Ising model on the ruby lattice, with J₁, J₂, J₃, W₁, W₂ and h

The infinite ruby lattice has sites (−1,−1), (2,−1), (1,1), (3,1), (−1,2), (1,3), repeated with periods (5,0) and (0,5), with metric R² = x² + xy + y². Each site has a spin σ = ±1, and H = Σ J σᵢσⱼ + Σ W σᵢσⱼσₖ − Σ h σᵢ, counting each pair once, with couplings labelled by symmetry class. W₁ acts on every image of the equilateral triangle (1,1), (3,1), (1,3) (1/3 per site). W₂ acts on every image of the right triangle (2,−1), (1,1), (3,1) (2 per site).

class | R² | example | pairs per site
1 | 3 | (2,−1) to (1,1) | 1
2 | 4 | (1,1) to (3,1) | 1
3 | 7 | (4,−1) to (1,1) | 1

Bound the ground-state energy per site, E₀, for (J₁, J₂, J₃, W₁, W₂, h) = (6, 3, −2, −1, −1, 3), (−4, 1, 2, 2, −2, 1) and (3, 2, 1, 2, 1, 2).

With spatial averages M = ⟨σ⟩, C = ⟨σᵢσⱼ⟩ and T = ⟨σᵢσⱼσₖ⟩, the energy per site is E = J₁C₁ + J₂C₂ + J₃C₃ + (1/3)W₁T₁ + 2W₂T₂ − hM. An inequality that holds in every state of a small cluster can be averaged over all the cluster's symmetry images. That makes it a linear constraint on these moments in any configuration, periodic or not. Below, a, b, c, … are the values on a cluster's sites, in order, and brackets give the classes of their pairs. Each step adds a constraint that the last optimum violates, and minimizes E again. The steps were picked from a wider search, with the final certificate known.

For (6, 3, −2, −1, −1, 3), E = −3M + 6C₁ + 3C₂ − 2C₃ − (1/3)T₁ − 2T₂. Term by term, E ≥ −49/3 at the moments (M, C₁, C₂, C₃, T₁, T₂) = (1, −1, −1, 1, 1, 1).
On the pair a (2,−1), b (1,1) [in class 1], L₁ = ⟨(1−a)(1−b)⟩ = 1 − 2M + C₁ ≥ 0. It was −2 at the last optimum; now linear programming gives E ≥ −40/3 at (0, −1, −1, 1, 1, 1).
On the equilateral triangle a (1,1), b (3,1), c (1,3) [all pairs in class 2], ⟨(a+b+c)²⟩ = 3 + 6C₂ ≥ 1, as the sum is odd, so L₂ = 1 + 3C₂ ≥ 0. It was −2; now E ≥ −34/3 at (0, −1, −1/3, 1, 1, 1).
On (2,−1), (1,1), (3,1) [ab in class 1; bc in 2; ac in 3], (a+b−c)² ≥ 1 gives L₃ = 1 + C₁ − C₂ − C₃ ≥ 0. It was −2/3; now E ≥ −10 at (0, −1, −1/3, 1/3, 1, 1).
On (2,−1), (1,1), (3,1) [ab in 1; bc in 2; ac in 3; abc in T₂], L₄ = ⟨(1+a)(1+b)(1−c)⟩ = 1 + M + C₁ − C₂ − C₃ − T₂ ≥ 0. It was −1; now E ≥ −8 at (0, −1, −1/3, 1/3, 1, 0).
On (1,1), (3,1), (1,3) [all pairs in class 2; abc in T₁], L₅ = ⟨(1−a)(1−b)(1−c)⟩ = 1 − 3M + 3C₂ − T₁ ≥ 0. It was −1; now E ≥ −23/3 at (0, −1, −1/3, 1/3, 0, 0).
The certificate is E + 23/3 = 2L₁ + (4/3)L₂ + 2L₄ + (1/3)L₅ + 2(1 + C₁), in which no term is negative. From above, a search of periodic cells suggests σ = −1 only where y ≡ 1, 4, 7, 8 mod 10 (12-site cell). Per cell 12 of 12, 8 of 12 and 4 of 12 pairs are antiparallel, which matches the optimum, so E₀ = −23/3.
Relative to the ordering energy (a uniformly random configuration’s energy minus this one’s), 23/3, the gap went 113%, 74%, 48%, 30%, 4.3%, 0, and dropping one constraint reopens it to 17% (L₁), 17% (L₂), 26% (L₄) or 4.3% (L₅). For general couplings the multipliers are (W₁ − 2W₂ + h)/2 on L₁, (J₂ − J₃ + W₁)/3 on L₂, 2W₂ − J₃ on L₃, −2W₂ on L₄, −W₁/3 on L₅ and (2J₁ + 2J₃ − W₁ + 2W₂ − h)/2 on (1 + C₁). Varying h alone, the proof holds for −1 ≤ h ≤ 7. Above 7 the structure is beaten by σ = −1 only where x + y ≡ 2, 3 mod 5 (6-site cell), with moments (1/3, −1/3, −1/3, 1, −1, 1/3).

For (−4, 1, 2, 2, −2, 1), E = −M − 4C₁ + C₂ + 2C₃ + (2/3)T₁ − 4T₂. With L₁ to L₅, E ≥ −34/3 at (1, 1, 1/3, −1, −1, 1).
On (4,−1), (1,1) [in class 3], L₆ = ⟨(1−a)(1−b)⟩ = 1 − 2M + C₃ ≥ 0. It was −2; now E ≥ −11 at (0, 1, −1/3, −1, −1, 1).
On the sites of L₃, (a−b+c)² ≥ 1 gives L₇ = 1 − C₁ − C₂ + C₃ ≥ 0. It was −2/3; now E ≥ −10 at (1/3, 1, −1/3, −1/3, −1, 1).
On the sites of L₄, L₈ = ⟨(1+a)(1−b)(1+c)⟩ = 1 + M − C₁ − C₂ + C₃ − T₂ ≥ 0. It was −2/3; now E ≥ −26/3 at (2/3, 1, 0, 1/3, −1, 1).
On the sites of L₃, (b+c−a)² ≥ 1 gives L₉ = 1 − C₁ + C₂ − C₃ ≥ 0. It was −1/3; now E ≥ −74/9 at (5/9, 7/9, −1/9, 1/9, −1, 1).
On the sites of L₄, L₁₀ = ⟨(1−a)(1−b)(1−c)⟩ = 1 − 3M + C₁ + C₂ + C₃ − T₂ ≥ 0. It was −8/9; now E ≥ −22/3 at (1/3, 1, −1/3, −1/3, −1, 1/3).
The certificate is E + 22/3 = (1/6)L₂ + (1/4)L₆ + (23/8)L₈ + (9/4)L₉ + (9/8)L₁₀ + (2/3)(1 + T₁). Take σ = −1 only where x − y ≡ 0 mod 3 (18-site cell). Per cell 0 of 18, 12 of 18 and 12 of 18 pairs are antiparallel, which matches the optimum, so E₀ = −22/3.
Relative to the ordering energy, 22/3, the gap went 55%, 50%, 36%, 18%, 12%, 0, and dropping one constraint reopens it to 33% (L₈), 18% (L₉) or 12% (L₁₀). Dropping just L₂ or L₆ costs nothing. For general couplings the multipliers are (2J₂ + 2J₃ + 2W₂ − h)/6 on L₂, (2J₃ + 6W₂ + h − 2J₁)/4 on L₆, (2J₃ − 2J₁ − 6W₂ − h)/8 on L₈, (h − 2J₁ − 2J₃ − 2W₂)/4 on L₉, (2J₁ − 2J₃ − 10W₂ + h)/8 on L₁₀ and W₁/3 on (1 + T₁). Varying h alone, the proof holds for 0 ≤ h ≤ 2.

For (3, 2, 1, 2, 1, 2), E = −2M + 3C₁ + 2C₂ + C₃ + (2/3)T₁ + 2T₂. With L₁ to L₁₀, E ≥ −64/9 at (−1/9, −1, −1/3, −1, −1, −1).
On the sites of L₃, (a+b+c)² ≥ 1 gives L₁₁ = 1 + C₁ + C₂ + C₃ ≥ 0. It was −4/3; now E ≥ −6 at (0, −1, −1/3, 1/3, −1, −1).
On the sites of L₄, L₁₂ = ⟨(1−a)(1−b)(1+c)⟩ = 1 − M + C₁ − C₂ − C₃ + T₂ ≥ 0. It was −1; now E ≥ −16/3 at (1/3, −1/3, −1/3, −1/3, −1, −1).
On the rectangle a (2,−1), b (4,−1), c (1,1), d (3,1) [ac, bd in 1; ab, cd in 2; ad, bc in 3], ⟨(a+b+c+d−1)²⟩ = 5 − 8M + 4C₁ + 4C₂ + 4C₃ ≥ 1, so L₁₃ = 1 − 2M + C₁ + C₂ + C₃ ≥ 0. It was −2/3; now E ≥ −5 at (0, −1/2, −1/3, −1/6, −1, −1).
On the sites of L₄, L₁₄ = ⟨(1+a)(1+b)(1+c)⟩ = 1 + 3M + C₁ + C₂ + C₃ + T₂ ≥ 0. It was −1; now E ≥ −22/5 at (1/5, −1/5, −1/3, −1/15, −1, −1).
On the sites of L₅, L₁₅ = ⟨(1+a)(1+b)(1+c)⟩ = 1 + 3M + 3C₂ + T₁ ≥ 0. It was −2/5; now E ≥ −64/15 at (1/5, −1/5, −1/5, −1/5, −1, −1).
On the rectangle a (2,−1), b (4,−1), c (1,1), d (3,1), add these lines, whose means follow the arrows:
  a + b + c + d → 4M
  2(ac + bd) → 4C₁
  2(ab + cd) → 4C₂
  2(ad + bc) → 4C₃
  3(abc + abd + acd + bcd) → 12T₂
Over 2⁴ states the least sum is −4, so L₁₆ = 1 + M + C₁ + C₂ + C₃ + 3T₂ ≥ 0. It was −12/5; now E ≥ −11/3 at (0, −1, 0, 0, −1, 0).
On a (1,−4), b (3,−4), c (−1,−3), d (4,−3), e (1,−2), f (−3,−1), g (−1,−1), k (2,−1), l (4,−1), m (−4,1), o (−2,1), p (1,1), r (3,1), s (−1,2), t (−4,3), u (1,3), v (−3,4), w (−1,4), add:
  −(a + b + c + d + f + l + m + r + t + u + v + w) − 2(e + g + k + o + p + s) → −24M
  2(ac + bd + fm + lr + tv + uw) + eg + ek + go + kp + os + ps → 18C₁
  ae + be + cg + dk + fg + kl + mo + ot + pr + pu + sv + sw → 12C₂
  ag + bk + ce + de + fo + gm + kr + lp + ov + pw + st + su → 12C₃
  2(abe + cfg + dkl + mot + pru + svw) → 12T₁
  −(ace + acg + aeg + bde + bdk + bek + ceg + dek + fgm + fgo + fmo + gmo + klp + klr + kpr + lpr + ost + osv + otv + psu + psw + puw + stv + suw) → −24T₂
Over 2¹⁸ states the least sum is −26, so L₁₇ = 13 − 12M + 9C₁ + 6C₂ + 6C₃ + 6T₁ − 12T₂ ≥ 0. It was −2; now E ≥ −32/9 at (1/9, −7/9, −1/9, 1/9, −1, −1/9).
The certificate is E + 32/9 = (11/12)L₁₂ + L₁₃ + (1/3)L₁₅ + (7/12)L₁₆ + (1/18)L₁₇. Take σ = −1 only where 10x + y ≡ 1, 2, 4, 7, 8, 11, 13, 14, 16, 17, 28, 29 mod 30 (36-site cell). Per cell 36 of 36, 20 of 36 and 16 of 36 pairs are antiparallel, and the moments are (0, −1, −1/9, 1/9, −2/3, 0), so E₀ = −32/9.
Relative to the ordering energy, 32/9, the gap went 100%, 69%, 50%, 41%, 24%, 20%, 3.1%, 0, and dropping one constraint reopens it to 0.66% (L₁₂), 6.3% (L₁₅), 20% (L₁₆) or 3.1% (L₁₇). Dropping just L₁₃ costs nothing. In this structure (1,18) and (2,9) and their periodic copies can each change at no cost, and no two share a term, so the residual entropy is at least (1/18) ln 2 per site.

The searches whose results were kept took 2 s.